Second-order bounds on the Mg–Cl spin correlation in MgCl⁻

MgCl⁻ has a bond of 2.42 Å, with z pointing from Mg to Cl. Ĥ is the Coulomb Hamiltonian of 10 electrons (20 more are frozen) in 8 orbitals: 7σ² 8σ² 3π⁴ 9σ² of Hartree–Fock (RHF) in aug-cc-pVDZ, and the 3 virtual combinations closest to the ANO-RCC-MB space. Its rounded integrals define a finite-basis problem, not the continuum one. Energies are in Eh, with totals counted from E(RHF) = −659.212 Eh. The Fock levels are 7σ −0.843 (92% on Cl), 8σ −0.286 (91% on Cl), 3π −0.250 (97% on Cl), 9σ −0.052 (96% on Mg), 4π 0.243 (97% on Mg) and 10σ 0.350 (87% on Mg). Percentages are uncertified weights of orbitals on atoms and, below, of vectors in excitations i → a of the RHF determinant (only the largest are listed).

ψ is the lowest of 328 ¹A₁ states (in C₂v), and A is the Mg–Cl spin correlation, the scalar product of the valence spins on the two atoms. Operators are projected on these states. Atomic orbitals are the valence ANO-RCC-MB functions, projected on the active orbitals and Löwdin-orthogonalized. Enclose ⟨A⟩ in ψ with a width quadratic in the error of the trial states φ: configuration interaction truncated by excitation rank. A sharp floor under the second level may be used. Bounds are rounded outwards. Widths are taken from the printed bounds; other table entries, intermediate steps and diagnostics use unrounded values.

As exceptions, shares of the width and ratios quoted in the text come from the printed numbers. The bound s on the sine of φ's angle to ψ is rounded up.

On the ¹A₁ states, verified factorizations give A₋ = −3.75 ≤ A ≤ A₊ = 0. The second ¹A₁ level (82% 9σ → 10σ), rounded down, is β = 0.226. A verified Cholesky factorization of Ĥ − β plus a rank-one term proves that only ψ lies below it (this step needs the whole matrix, and is not timed below). Let E and a be the means in φ, r = (Ĥ − E)φ, σ = ‖r‖ and f = (A − a)φ. By Temple and Eckart, the sine of φ's angle to ψ is at most s = σ/√(σ² + (β − E)²).

For x ⊥ φ, subtracting [Ĥ, |x⟩⟨φ| − |φ⟩⟨x|] from A leaves ⟨A⟩ unchanged since ψ is an eigenstate (the hypervirial theorem). In φ, the mean becomes a′ = a − 2⟨r, x⟩ and the spread ρ = ‖f − Kx‖, where K is Ĥ − E projected off φ. Splitting ψ along and across φ then puts ⟨A⟩ between a′ ∓ 2sρ + s²(A∓ − a′ ∓ 2σ‖x‖), and solving Kx ≈ f removes the term linear in s.

CISDT has E = −0.0226 and σ = 0.01731, so s = 0.01731/√(0.01731² + 0.2486²) ≈ 0.0695. It has a = −0.2701, ‖f‖ = 0.4133 and ⟨r, f⟩ = 0.000549. On f, K has mean 0.72737 and root mean square 0.86499, so the best multiple is x = (0.72737/0.86499²) f = 0.972 f, with ρ = 0.4133×√(1 − (0.72737/0.86499)²) ≈ 0.224. With x minimizing ρ among m vectors f, Kf, …:
m | ms | ρ | ‖x‖ | a′ | 2sρ | lower | upper
0 | – | 0.413 | 0 | −0.2701 | 0.0574 | −0.35 | −0.21
1 | 0.6 | 0.224 | 0.402 | −0.2712 | 0.0311 | −0.320 | −0.238
2 | 2 | 0.133 | 0.642 | −0.2713 | 0.0185 | −0.307 | −0.251
4 | 4 | 0.0364 | 0.879 | −0.2716 | 0.00506 | −0.294 | −0.265
8 | 5 | 0.00856 | 0.912 | −0.2716 | 0.00119 | −0.290 | −0.268
16 | 7 | 0.000194 | 0.916 | −0.2716 | 2.69×10⁻⁵ | −0.289 | −0.270
32 | 11 | 2.43×10⁻⁷ | 0.916 | −0.2716 | 3.38×10⁻⁸ | −0.289 | −0.270

At m = 8 the bounds are −0.2716 − 0.00119 − 0.00483×(3.478 + 0.032) and −0.2716 + 0.00119 + 0.00483×(0.272 + 0.032). The two terms in ρ are then 11% of the width, against 82% at m = 0. The last x is 59% 3π → 4π, 18% 8σ → 10σ and 5.6% 7σ → 10σ, and its largest contributions to a′ − a are −0.00043 (8σ² 9σ² → 4π² 10σ²), −0.00028 (7σ 8σ 9σ² → 4π² 10σ²) and −0.00025 (8σ 3π 9σ² → 4π³ 10σ).

Diagonalization gives −0.2716174, from which these errors are counted. Each row uses the first m within 15% of its best width, and the last column divides its width by 0.0263, the distance from RHF's −0.2453 to the uncertified true −0.2716 (A₋ or A₊ marks a bound no better than that):
φ | dimension | σ | s | error of a | of the last a′ | width at m = 0 | m used | lower | upper | relative width
RHF | 1 | 0.104 | 0.419 | 0.026 | −0.00039 | 1.3 | 4 | −0.96 | −0.14 | 31
CISD | 44 | 0.0249 | 0.0996 | 0.0037 | 0.00020 | 0.21 | 8 | −0.309 | −0.265 | 1.7
CISDT | 127 | 0.0173 | 0.0695 | 0.0015 | 3.9×10⁻⁵ | 0.14 | 8 | −0.290 | −0.268 | 0.84
CISDTQ | 251 | 0.00254 | 0.0102 | −3.9×10⁻⁶ | 7.9×10⁻⁷ | 0.018 | 16 | −0.27199 | −0.27158 | 0.016
CISDTQ5 | 309 | 0.000186 | 0.000750 | 3.3×10⁻⁷ | <10⁻⁸ | 0.0014 | 32 | −0.2716194 | −0.2716172 | 8.4×10⁻⁵

From CISD to CISDTQ5, s falls 130-fold, the plain width 150-fold and the corrected one 20000-fold. The RHF value, −0.24534699, is first excluded by CISD, and CISDTQ5 proves that correlation in this space lowers ⟨A⟩ by 0.0262702 to 0.0262725. ⟨A⟩ is negative, as RHF is the first to prove.

Changing Mg–Cl from 2.42 Å, with new orbitals, CISDTQ5 gives:
Mg–Cl | RHF | range | s | m | ρ | a′ | lower | upper
2.10 Å | −0.3 | [−3.75, 0] | 0.0014 | 32 | 1.1×10⁻⁷ | −0.3285926 | −0.3285992 | −0.3285919
2.80 Å | −0.182 | [−3.75, 0] | 0.00026 | 32 | 1.1×10⁻⁷ | −0.2024852 | −0.2024855 | −0.2024852
3.30 Å | −0.109 | [−3.75, 0] | 0.00026 | 32 | 4.3×10⁻⁷ | −0.1190796 | −0.1190799 | −0.1190795
3.90 Å | −0.051 | [−3.75, 0] | 8.4×10⁻⁵ | 32 | 3.0×10⁻⁷ | −0.0526418 | −0.0526419 | −0.0526418

So ⟨A⟩ rises at each step from 2.10 Å to 3.90 Å.